Temple and Schur bounds for Fe₄ as a cubane

All 4 sites are Fe³⁺ (s = 5/2). H = Σ J Sᵢ·Sⱼ over 6 bonds (model values, cm⁻¹):
J = 22 on 1–3
J = 20 on 1–2, 1–4, 2–3, 2–4
J = 15 on 3–4
Bound E(S), the lowest energy of total spin S, and find the ground state's spin.

Bounds are rounded outwards (lower ones down, upper ones up), and the squared elements w and the terms of Schur's sum are rounded up. Errors and differences come from the printed numbers.

With S(…) summing spins, H is H₀ = 15 S₃·S₄ + 20 S₁·S(3,4) + 20 S(1,3,4)·S₂ plus V = 2 S₁·S₃. If S(3,4) and S(1,3,4) have spins a and b, H₀ has Kambe's levels ε = −2.5 a(a+1) + 10 S(S+1) − 306.25. Also 2 S₁·S₃ ≥ −2×(5/2)×(5/2 + 1) = −17.5.

By Weyl, a sector's nth level is at least its nth ε − 17.5; ρ is this bound for n = 2. Its first Kambe state has ⟨H⟩ = η ≥ E, where each bond of V adds J × projection factors × the dot product of the groups it joins. V's squared elements w to other states follow from 6j symbols, and only nonzero ones are listed. Temple gives E ≥ η − Σw/(ρ − η) if η < ρ. The Schur complement gives E ≥ L if L < ρ and Σ w/(ε − 17.5 − L) ≤ η − L.

S = 0, 6 multiplets: (a, b) = (5, 5/2) at ε = −381.25, (4, 5/2) at −356.25, (3, 5/2) at −336.25, (2, 5/2) at −321.25, …
  η = −381.25 + 2×(1/2)×(−15) = −396.25, and ρ = −373.75.
  To (4, 5/2) at −356.25: w = 2²×275/144 < 7.639
  Temple: E ≥ −396.25 − 7.639/22.5 ≥ −396.590.
  Schur: L = −396.585 works, as 7.639/22.835 ≤ 0.3346 ≤ 0.335.

S = 1, 15 multiplets: (a, b) = (5, 5/2) at ε = −361.25, (5, 7/2) at −361.25, (4, 3/2) at −336.25, (4, 5/2) at −336.25, …
  η = −361.25 + 2×(1/2)×(−15) = −376.25. The lowest ε is degenerate, so Weyl's E ≥ −378.75 stands.

Diagonalization certifies −396.50649 ≤ E(0) ≤ −396.50648. Errors from that upper end, relative to η − E ≈ −396.25 + 396.50648 = 0.25648, with Schur and Ritz keeping the lowest Kambe states exactly:
  Weyl: ≥ −398.75 (875%)
  Temple: ≥ −396.590 (33%)
  1 state: ≥ −396.585 (31%), ≤ −396.25 (100%)
  2 states: ≥ −396.5076 (0.44%), ≤ −396.5025 (1.6%)
  3 states: ≥ −396.50650 (<0.01%), ≤ −396.50643 (0.019%)
Second-order perturbation theory, −396.25 − 7.639/25 ≈ −396.556, is too low by 19% of η − E.

For other spins Weyl gives E(2) ≥ −338.75 from (5, 5/2), E(3) ≥ −278.75 from (5, 5/2), E(4) ≥ −198.75 from (5, 5/2), and no less for the rest. So S = 0 is lowest, by between −378.75 + 396.50648 = 17.75648 and −376.25 + 396.50649 = 20.25649 cm⁻¹.